Freezing one spin at a time: a lower bound for an 11-site piece of the triangular lattice in the attractive Hubbard model

The sites, with one orbital each, lie on a triangular grid:

                   1   2
 3   4   5   6   7   8
   9      10  11

The 16 nearest-neighbour bonds are 1–2, 3–4–5–6–7–8, 10–11, 1–7, 1–8, 2–8, 3–9, 4–9, 5–10, 6–10, 6–11 and 7–11. The Hamiltonian is H = −t Σ hᵢⱼ + U Σ nᵢ↑nᵢ↓, where hᵢⱼ = Σσ (c†ᵢσ cⱼσ + h.c.) hops along a bond. Here t = −1 and U = −4, so energies are in units of |t|.

We bound E₀, the lowest energy of this finite lattice model with eight electrons, from below using only 11×11 matrices.

Bounds are rounded outwards (lower ones down, upper ones up), unless marked “about”. Gaps and percentages come from the printed numbers.

The one-electron levels are −2, −1.902, −1 (four times), −0.249, 0.551, 2, 2.390 and 3.210, so eight free electrons leave an open shell, with four in the four orbitals at −1. Minimizing the one-body part and the interaction separately gives about −27.80. From above, the best determinant found gives −20.932 and a Lanczos vector of spin 0 over 108,900 determinants gives E₀ ≤ −22.199, a correlation energy of 1.267.

Every multiplet has a state with four electrons of each spin. Write H = H↑ + H↓, where H↑ has the up spins' one-body terms and half of the interaction. The down electrons don't move in H↑ (a Falicov–Kimball model), so its minimum is found by freezing them on four sites, lowering those by 2, and filling the lowest four levels. H↓ has the same minimum. There are 330 patterns, in 183 symmetry classes, and all were bounded in interval arithmetic in <0.01 s. These are the lowest eight and the highest two. A bond is cut if just one of its ends holds a frozen electron.

frozen on | equivalent patterns | bonds cut | moving electrons there | energy ≥
{1, 6, 8, 10} | 1 | 9 | 3.12 | −11.4316
{1, 4, 6, 8} | 1 | 11 | 3.16 | −11.4262
{1, 4, 6, 11} | 2 | 11 | 3.16 | −11.4116
{4, 6, 7, 10} | 1 | 10 | 3.19 | −11.3741
{1, 4, 8, 11} | 1 | 10 | 3.13 | −11.3566
{1, 4, 8, 10} | 1 | 10 | 3.16 | −11.3531
{2, 4, 6, 11} | 1 | 10 | 3.15 | −11.3369
{1, 5, 6, 8} | 1 | 9 | 3.10 | −11.3331
{1, 2, 10, 11} | 2 | 7 | 3.15 | −10.5244
{1, 2, 3, 9} | 2 | 5 | 2.98 | −10.4886

With {1, 6, 8, 10} frozen, the filled levels are −3.290, −3, −2.674 and −2.467, and the next is −1.259. Before rounding, the filled levels add up to the table's first energy, so E₀ ≥ 2×(−11.4316) = −22.8632. That closes 88% of the distance from −27.80 to the upper bound and leaves 52% of the correlation energy.

Nothing yet makes the frozen and the moving electrons share one density, as the two spins do at Sᶻ = 0 in any multiplet. Adding Σ wᵢ(nᵢ↑ − nᵢ↓) to H↑ and subtracting it from H↓ leaves H unchanged, and keeps the halves mirror images. A moving electron now pays wᵢ and a frozen one −wᵢ. The table gives mean densities per spin and site for the pattern above, each rounded on its own, and tuned values of w, with w₁ = 0.

equivalent sites | frozen | moving | trial state | w
1, 8 | 1 | 0.80 | 0.50 | 0
2 | 0 | 0.18 | 0.18 | 0.29
3, 9 | 0 | 0.004 | 0.13 | 0.32
4 | 0 | 0.05 | 0.47 | −0.02
5 | 0 | 0.23 | 0.32 | 0.09
6 | 1 | 0.77 | 0.60 | −0.21
7 | 0 | 0.24 | 0.42 | 0.13
10 | 1 | 0.75 | 0.34 | 0.06
11 | 0 | 0.17 | 0.41 | 0.1

lowest patterns now | bonds cut | filled levels' sum ≥ | Σw over the pattern | energy ≥
{2, 4, 6, 11} | 10 | −11.1266 | 0.16 | −11.2866
{3, 7, 9, 11} | 7 | −10.4155 | 0.87 | −11.2855
{1, 4, 6, 11} | 11 | −11.4141 | −0.13 | −11.2841
{1, 6, 8, 10} | 9 | −11.4334 | −0.15 | −11.2834
{1, 4, 7, 11} | 9 | −11.0730 | 0.21 | −11.2830
{4, 6, 7, 10} | 10 | −11.3226 | −0.04 | −11.2826

So E₀ ≥ 2×(−11.2866) = −22.5732, and the gap shrinks by 44%, to 30% of the correlation energy. For other U and electron numbers N the same steps give:

U | N | a lowest pattern at w = 0 | bonds cut | E₀ ≥ | with tuned w | E₀ ≤ (determinant)
0.5 | 8 | {2, 3, 9, 10} | 7 | −11.582 | −11.477 | −11.307
2 | 8 | {2, 3, 9, 10} | 7 | −11.096 | −10.762 | −9.913
4 | 8 | {1, 2, 8, 10} | 5 | −10.707 | −10.301 | −8.548
8 | 8 | {2, 3, 4, 9} | 3 | −10.451 | −9.929 | −7.738
16 | 8 | {2, 3, 4, 9} | 3 | −10.302 | −9.738 | −7.600
−4 | 2 | {7} | 4 | −6.290 | −5.964 | −5.620
−4 | 4 | {5, 7} | 7 | −12.291 | −11.894 | −10.985
−4 | 6 | {4, 6, 11} | 8 | −17.539 | −17.351 | −15.924
−4 | 10 | {1, 4, 6, 8, 10} | 12 | −28.236 | −27.597 | −25.975
−4 | 12 | {1, 3, 4, 6, 8, 10} | 12 | −33.110 | −32.475 | −30.532
−4 | 14 | {1, 3, 5, 6, 8, 9, 11} | 12 | −37.285 | −37.105 | −34.870